Lower bounds from smaller clusters, for charges (+4, −1, −1, −1) of masses (10, 2, 1, 1) in a plane

Four point charges move in a continuous plane, with H = Σ pᵢ²/2mᵢ + Σᵢ<ⱼ qᵢqⱼ/rᵢⱼ and ħ = 1. Particles 1 to 4 have charges +4, −1, −1, −1 and masses 10, 2, 1, 1. E is the bottom of the spectrum, at zero total momentum, with identical particles symmetric in space. Labels such as 12 name groups of particles. Bound E by splitting H.

Bounds are rounded outwards (lower ones down, upper ones up). Gaps, and percentages of them, come from the printed numbers.

If H is split into pieces, E is at least the sum of their ground energies. An attraction −g/r with kinetic energy νk²/2, where the momentum k is conjugate to the separation, has the ground energy −2g²/ν. An isolated pair has ν = 1/mᵢ + 1/mⱼ:
attracting pairs | g | ν | energy alone
12 | 4 | 0.6 | −160/3
13, 14 | 4 | 1.1 | −29.09

Drop the repulsions (23, 24, 34) and divide each particle's kinetic energy equally among its attractions. Rounded down, the pairs get ν₁₂ = 8/15; ν₁₃ = ν₁₄ = 31/30, so E ≥ −2[16/(8/15) + 2 × 16/(31/30)] ≥ −121.94. Better, particle 1 gives all to 12. Then ν₁₂ = 0.6; ν₁₃ = ν₁₄ = 1, and E ≥ −2[16/0.6 + 2 × 16/1] ≥ −117.34.

At zero total momentum p₁ can be eliminated, and any combination Σcₙpₙ with cⱼ − cᵢ = 1 (and c₁ = 0) is conjugate to the separation of i and j. A semidefinite program picks
k₁₂ = p₂ + 0.11p₃ + 0.11p₄, ν₁₂ = 0.594
k₁₃ = 0.03p₂ + p₃ + 0.04p₄, ν₁₃ = 1.085
k₁₄ = 0.03p₂ + 0.04p₃ + p₄, ν₁₄ = 1.085
To three decimals, Σνk² is 0.596p₂² + 1.094p₃² + 1.094p₄² + 0.198p₂·p₃ + 0.198p₂·p₄ + 0.188p₃·p₄, and twice the kinetic energy is 0.6p₂² + 1.1p₃² + 1.1p₄² + 0.2p₂·p₃ + 0.2p₂·p₄ + 0.2p₃·p₄. Unrounded, the latter minus the former is positive semidefinite. So E ≥ −2[16/0.594 + 2 × 16/1.085] ≥ −112.86.

A triple can also keep part of a repulsion. Each takes a positive part of the kinetic form, which fixes its three ν (rounded here, with their shares of the isolated values; the rest of each is spent in triples that lack that pair). Its energy is at least inf (hφ)/φ for its Hamiltonian h and any φ > 0 (Barta). Here log φ is a polynomial of 255 terms in compactified distances, and Bernstein expansions verify the infimum. With optimized shares:
123 (and likewise 124): potential −2/r₁₂ − 2.12/r₁₃ + 1/r₂₃, with ν₁₂ = 0.3000 (50%), ν₁₃ = 0.5461 (50%), ν₂₃ = 0.6800 (45%). Its pair 12 alone would have −26.67, and the triple is above −33.403.
134: potential −1.88/r₁₃ − 1.88/r₁₄ + 1/r₃₄, with ν₁₃ = 0.5535 (50%), ν₁₄ = 0.5535 (50%), ν₃₄ = 0.9153 (46%). Its pair 13 alone would have −12.77, and the triple is above −18.651.
So E ≥ −2 × 33.403 − 18.651 ≥ −85.46.

From above, 200 correlated Gaussians give E ≤ −84.55, in ball arithmetic. Relative to that energy:
pieces | E ≥ | gap | seconds
pairs, equal shares | −121.94 | 44% | –
pairs, tuned shares | −117.34 | 39% | –
pairs, mixed momenta | −112.86 | 33% | 0.01
triples | −85.46 | 1.1% | 49
Thus −85.46 ≤ E ≤ −84.55, from the row for triples. Triples close 97% of the gap that pairs leave.

The rest is uncertified. The triples' own trial energies add up to −84.90, so up to about 62% of their gap comes from bounding them, and the rest from the splitting. With the repulsions dropped, the best triples would give about −112. In the Gaussian state the repulsion is 17.3 (23, 24) and 6.16 (34), or 83% of the pairs' gap of 28.31. Each triple's mean in that state exceeds its bound. The last column is the loss, relative to |E|, of the best splitting without that triple and its copies.
triple | mean | excess, over all copies | loss without it
123 (×2) | −33.070 | 0.666 | 22%
134 | −18.415 | 0.236 | 7.7%

The relaxations' optimal ⟨1/r⟩, beside the Gaussian state's:
pairs | coupling | pairs' optimum | triples' optimum | Gaussians
12 | −4 | 26.9 | 25 | 25.3
13, 14 | −4 | 14.7 | 11 | 11.4
23, 24 | +1 | dropped | 8.4 | 8.67
34 | +1 | dropped | 5.9 | 6.16